Sums of squares for a spin-½ chain with XIX and ZZ terms

Each site n ∈ ℤ has a spin ½, with Pauli matrices Xₙ, Yₙ, Zₙ, and

H = Σₙ [−XₙXₙ₊₂ − 0.5 ZₙZₙ₊₁].

Bound the ground-state energy per site, e, by writing H as a constant plus squares.

Bounds are rounded outwards (lower ones down, upper ones up), but values after ≈ are rounded to the nearest. Gaps come from the printed numbers, unless stated otherwise.

Term by term, e ≥ −1.5. Anticommuting terms do better: (−X₁X₃ − 0.5Z₁Z₂)² = 1.25, so e ≥ −√1.25 ≥ −1.119.

A square A†A has a nonnegative mean, and a Pauli string's lies in [−1, 1]. Write ≃ for equality once summed over translates.
A = 4X₁X₃ + Y₁Y₃ − 4X₃X₅ has A†A = 33 − 8Z₁Z₃ − 32X₁X₅.
B = 9 − 2Z₂Z₃ − 2Z₃Z₄ − 4X₁X₃ − 4X₃X₅ has B†B = 121 − 36Z₂Z₃ − 36Z₃Z₄ − 72X₁X₃ + 8Z₂Z₄ − 72X₃X₅ + 32X₁X₅ ≃ 121 − 72Z₁Z₂ − 144X₁X₃ + 8Z₁Z₃ + 32X₁X₅.
The summand of H is then ≃ (1/144) A†A + (1/144) B†B − 77/72, so e ≥ −77/72 ≈ −1.0694.

Matrix-product states of bond dimension χ give e ≤ −1.0320 (χ = 2) and −1.0322 (χ = 4 to 32). From its unrounded means, the best has ⟨A†A⟩ = 1.81 and ⟨B†B⟩ = 3.546. With their weights these contribute 0.0126 + 0.0246 = 0.0372, which up to rounding is its excess over −77/72. The best product state found has −1.0000, which puts the correlation energy at about 0.0322. Gaps to −1.0322 below are fractions of that.

A semidefinite program finds the best squares built from all strings, of limited length, in a window of sites, with leftover terms of H bounded by their size:

most factors | most sites spanned | window | strings | e ≥ | gap | time
1 | 1 | 4 | 13 | −1.5 | 15× | 0.01 s
1 | 1 | 12 | 37 | −1.5 | 15× | 0.01 s
2 | 2 | 4 | 40 | −1.119 | 270% | 0.02 s
2 | 2 | 10 | 112 | −1.083 | 158% | 0.03 s
2 | 3 | 6 | 100 | −1.052 | 61% | 0.04 s
3 | 3 | 4 | 112 | −1.119 | 270% | 0.02 s
3 | 3 | 6 | 208 | −1.0383 | 19% | 0.07 s
2 | 3 | 10 | 184 | −1.044 | 37% | 0.07 s
3 | 3 | 8 | 304 | −1.0357 | 11% | 0.2 s
3 | 3 | 12 | 496 | −1.0348 | 8.1% | 0.8 s
3 | 4 | 6 | 397 | −1.0371 | 15% | 0.2 s
4 | 4 | 6 | 640 | −1.0371 | 15% | 0.8 s
4 | 4 | 8 | 1024 | −1.0349 | 8.4% | 6 s

So −1.0348 ≤ e ≤ −1.0322. The lower bound comes from the row (3, 3, 12), by a separate certificate that is not printed. The row (3, 3, 8) falls from −1.0357 to −1.0360 when the squares may not use XₙXₙ₊₁ anywhere, −1.0359 without the identity, −1.0359 without XₙXₙ₊₂, −1.0359 without ZₙZₙ₊₁, −1.0359 without Xₙ and −1.0358 without XₙXₙ₊₁Xₙ₊₂. Dropping Zₙ or XₙZₙ₊₁Xₙ₊₂ alone widens its unrounded gap by under 2%. Other strings, which it uses no more than these, were not tested.

uncertified mean | best row's optimum | trial state
XₙXₙ₊₂ | 0.958 | 0.966
ZₙZₙ₊₁ | 0.155 | 0.134
ZₙZₙ₊₂ | 0.090 | 0.043
XₙXₙ₊₄ | 0.953 | 0.964